Ground-space overlaps and the gap of a qutrit chain with a matrix-product ground state

On an infinite chain with the states |0⟩, |1⟩, |2⟩, Ω has amplitudes ⋯A(s₁)A(s₂)⋯, where
A(0) = [[1,−1], [−1,1]]
A(1) = [[1,0], [−1,2]]
A(2) = [[1,1], [−2,0]]
In H = Σhᵢ, each h projects 2 adjacent sites on the kernel of their density matrix in Ω. Bound the bulk gap Δ.

All bounds are rounded outwards (lower ones down, upper ones up). Percentages come from the printed bounds.

The entries of A(s₁)A(s₂) give the 2-site states that occur in Ω:
(1,1): 2|00⟩ + 2|01⟩ + 3|02⟩ + |10⟩ + |11⟩ + |12⟩ − |22⟩
(1,2): −2|00⟩ − 2|01⟩ + |02⟩ − |10⟩ + |12⟩ + 2|21⟩ + |22⟩
(2,1): −2|00⟩ − 2|01⟩ − 3|02⟩ − 3|10⟩ − 3|11⟩ − 5|12⟩ − 2|20⟩ − 2|21⟩ − 2|22⟩
(2,2): 2|00⟩ + 2|01⟩ − |02⟩ + 3|10⟩ + 4|11⟩ − |12⟩ + 2|20⟩ − 2|22⟩
They span 4 of 9 dimensions. Products of length 2 span all 2×2 matrices and 3 sites have exactly 4 zero-energy states. So on any longer stretch those differ only by their end indices, and Ω is the infinite chain's only one.

Lower bounds. Let εₘ be the least nonzero level of m consecutive terms with open ends. Terms more than 1 apart commute, so their products are ≥ 0, and ‖h‖ ≤ 1. Squaring the block and adding its translates, as Knabe did, then gives Δ ≥ (mεₘ − 1)/(m − 1), which no length below makes positive. A semidefinite program also finds a γ for which H² − γH splits into positive m-term pieces and positive distant products, so Δ ≥ γ.
m | largest matrix | εₘ ≥ | unknowns in the program | γ | seconds
2 | 27 | 0.2633 | 15 | 0.0372 | 0.01
3 | 81 | 0.1876 | 276 | 0.0981 | 0.1
4 | 243 | 0.1551 | 3003 | 0.10012 | 9
5 | 729 | 0.1381 | – | not run | 0.6

The transfer map E(X) = ΣA(s)XA(s)ᵀ is [[3,0,0,2], [−4,3,−1,−1], [−4,−1,3,−1], [6,−3,−3,5]] on X₁₁,X₁₂,X₂₁,X₂₂. From (x − 4)(x − 9)(x² − x + 4) = 0 its top eigenvalue is λ = 9, with left eigenvector L = [[11,−3], [−3,7]] and right R = [[1,−1], [−1,3]]. The next in modulus is 4, so the correlation length is 1.23.

Inner products of n-site ground states are entries of Eⁿ:
E²: [[21,−6,−6,16], [−26,13,−3,−15], [−26,−3,13,−15], [72,−21,−21,43]]
E³: [[207,−60,−60,134], [−208,87,23,−137], [−208,23,87,−137], [642,−171,−171,401]]
E⁴: [[1905,−522,−522,1204], [−1886,649,393,−1211], [−1886,393,649,−1211], [5700,−1545,−1545,3631]]
E⁵: [[17115,−4656,−4656,10874], [−17092,5187,4163,−10869], [−17092,4163,5187,−10869], [51246,−13983,−13983,32645]]
They fix δ = ‖G_XY G_YZ − G_XYZ‖, where G projects on the zero-energy states of adjacent stretches X, Y, Z. Following Fannes, Nachtergaele and Werner, cover the chain by blocks XY of m terms, s = |X| = |Z| sites apart. Each is at least εₘ(1 − G), and those projectors add up to an operator with gap at least 1 − 2δ. Averaging over the s placements gives Δ ≥ (s/m)εₘ(1 − 2δ):
2+1+2 sites: δ ≤ 0.746, no bound
2+2+2 sites: δ ≤ 0.366, Δ ≥ (2/3)·0.1876·0.268 ≥ 0.0335
3+2+3 sites: δ ≤ 0.372, Δ ≥ (3/4)·0.1551·0.256 ≥ 0.0297
3+3+3 sites: δ ≤ 0.151, Δ ≥ (3/5)·0.1381·0.698 ≥ 0.0578
Nachtergaele's martingale method instead sorts an excitation by the leftmost site Z at which it leaves the ground space. If YZ has n sites and m terms, X is infinite and δ√n < 1, then Δ ≥ εₘ(1 − δ√n)²/m:
∞+2+1 sites: δ ≤ 0.346, δ√3 ≤ 0.6, Δ ≥ 0.2633·0.4²/2 ≥ 0.0210
∞+3+1 sites: δ ≤ 0.141, δ√4 ≤ 0.282, Δ ≥ 0.1876·0.718²/3 ≥ 0.0322
∞+4+1 sites: δ ≤ 0.0567, δ√5 ≤ 0.127, Δ ≥ 0.1551·0.873²/4 ≥ 0.0295
∞+5+1 sites: δ ≤ 0.0249, δ√6 ≤ 0.061, Δ ≥ 0.1381·0.939²/5 ≥ 0.0243

One site has density matrix [[72,64,6], [64,74,18], [6,18,25]]/171. A single mode Σₓe^(ikx)(Oₓ − ⟨O⟩)Ω is orthogonal to Ω, so Δ is at most its energy f/S, where f and S are the Fourier sums over all x of ⟨O₀†HOₓ⟩ and of the connected Cₓ = ⟨O₀†Oₓ⟩. Cₓ and S come from unrounded values:
O | ⟨O⟩ | C₀, C₁, C₂ | f | k | S | Δ ≤
|0⟩⟨0| | 8/19 | 88/361, 32/3249, 32/3249 | 0.2969 − 0.01426 cos k | 0 | 0.2834 | 0.998
|0⟩⟨1| | 64/171 | 0.293, 0.0315, 0.00316 | 0.3503 − 0.02091 cos k | 0 | 0.3630 | 0.908
|0⟩⟨2| | 2/57 | 157/1083, 0.0118, 0.0135 | 0.154 + 0.00637 cos k | 0 | 0.231 | 0.695
|1⟩⟨0| | 64/171 | 0.281, 0.0315, 0.00316 | 0.3499 − 0.05617 cos k | 0 | 0.3513 | 0.837
|1⟩⟨1| | 74/171 | 0.245, 46/3249, −0.00606 | 0.351 + 0.00990 cos k | π/3 | 0.268 | 1.33
|1⟩⟨2| | 2/19 | 439/3249, 0.0175, 0.0221 | 0.1636 − 0.01929 cos k | 0 | 0.2509 | 0.576
|2⟩⟨0| | 2/57 | 0.420, 0.0118, 0.0135 | 0.274 − 0.0871 cos k | 0 | 0.506 | 0.370
|2⟩⟨1| | 2/19 | 0.422, 0.0175, 0.0221 | 0.3247 − 0.07491 cos k | 0 | 0.5375 | 0.465
|2⟩⟨2| | 25/171 | 0.125, 254/9747, 0.00238 | 0.1277 + 0.02919 cos k | 0 | 0.1793 | 0.876
Optimizing a plane wave of one tensor that replaces the A's on 1, 2, 3, 4, 5 sites (8, 24, 72, 216, 648 parameters, 2 s) gives Δ ≤ 0.1026, 0.10075, 0.10068, 0.10067, 0.10067 at k = 0.

So 0.10012 ≤ Δ ≤ 0.10067, a width of 0.55% of the upper bound. Overlapping blocks reach 57% of the upper bound, and the martingale method 32%.